Quantum Max Cut on a triangular cupola

On 9 qubits, hᵢⱼ = (1 − SWAPᵢⱼ)/2 projects on a singlet. Bound the top eigenvalue λ of Σ hᵢⱼ over the 15 edges 1–2, 1–6, 1–7, 2–3, 2–7, 3–4, 3–8, 4–5, 4–8, 5–6, 5–9, 6–9, 7–8, 7–9, 8–9.

Bounds are rounded outwards (lower ones down, upper ones up). Percentages come from the printed bounds, and the share of λ that the matching achieves is rounded down.

Any state's score bounds λ from below. A maximum cut, {1,3,5,8,9} | {2,4,6,7}, misses 2–7, 3–8, 5–9, 8–9, and scores 11/2 as a product state. Singlets on the matching 1–7, 2–3, 4–8, 5–9 leave 1/4 on the other edges, and score 4 + 11/4 = 6.75.

From above, a star of d edges has Σh ≤ (d+1)/2, so the positive parts of 2⟨h⟩ − 1 form a fractional matching. Its dual, yᵢ + yⱼ ≥ 1 with y = 1/2 on every vertex, gives λ ≤ (15 + 4.5)/2 = 9.75.

Squares of Hermitian operators are nonnegative, and expand by h² = h and {hᵢⱼ, hᵢₖ} = (hᵢⱼ + hᵢₖ − hⱼₖ)/2. Images are under the 6 symmetries generated by (1 2)(3 6)(4 5)(8 9) and (1 3 5)(2 4 6)(7 8 9).
  (4 − h₁₂ − 3h₁₆ − 2h₁₇)² = 16 − 4.5h₁₂ − 10.5h₁₆ − 8h₁₇ − 1.5h₂₆ − h₂₇ − 3h₆₇, weight 2, 6 images
  (3 − 2(h₁₂ + h₁₇ + h₂₇))² = 9 − 6(h₁₂ + h₁₇ + h₂₇), weight 4, 3 images
  (3 − 2(h₇₈ + h₇₉ + h₈₉))² = 9 − 6(h₇₈ + h₇₉ + h₈₉), weight 7
The weighted sum is ≥ 0, with constant 6×2×16 + 3×4×9 + 7×9 = 363. Dropping non-edges, each coefficient of −h should reach 42:
  1–2, 3–4, 5–6: 2×2×4.5 + 4×6 = 42
  1–6, 2–3, 4–5: 2×2×10.5 = 42
  1–7, 2–7, 3–8, 4–8, 5–9, 6–9: 2×8 + 2×1 + 4×6 = 42
  7–8, 7–9, 8–9: 7×6 = 42
So λ ≤ 363/42 < 8.6429.

Diagonalization certifies 7.8139 ≤ λ ≤ 7.8140. Measured from the lower end, the stars are 25% off and these squares 11%. At level k of a hierarchy, a semidefinite program finds the best sum of squares of degree-k polynomials in Paulis or swaps:
  Pauli level 1 (8 moments): λ ≤ 10.5001, 34% off
  swap level 1 (80 moments): λ ≤ 8.2571, 5.7% off
  Pauli level 2 (80 moments): λ ≤ 8.0870, 3.5% off
  swap level 1 plus products of two edges (273 moments, 0.3 s): λ ≤ 7.8151, 0.015% off

Uncertified ⟨h⟩ at swap level 1 (in brackets, one of several top eigenstates, symmetrized), for one edge of each symmetry class: 0.42 (0.36) on 1–2, 0.81 (0.82) on 1–6, 0.51 (0.48) on 1–7, 0.50 (0.45) on 7–8. The relaxation puts 12.296 on the 36 pairs within {1…9}, where a total spin ≥ 1/2 allows (9 − 1)(9 + 3)/8 = 12. That constraint alone gives 8.1340, closing 28% of the gap.

Total spin 9/2 scores 0. For each lower total spin S, the top eigenvalue, and its bound from swap level 1 with ⟨hS²⟩ = S(S+1)⟨h⟩ imposed:
  S = 7/2, irrep [8,1], dimension 9 − 1 = 8: x/2 ≈ 2.850, where x³ − 11x² + 36x − 33 = 0; bound 2.995
  S = 5/2, irrep [7,2], dimension 36 − 9 = 27: 5.174; bound 5.459
  S = 3/2, irrep [6,3], dimension 84 − 36 = 48: 6.843; bound 7.159
  S = 1/2, irrep [5,4], dimension 126 − 84 = 42: 7.814; bound 8.129
Only S = 1/2 has a bound reaching λ.

By the printed squares alone, the matching achieves 6.75/8.6429 ≥ 78.0% of λ.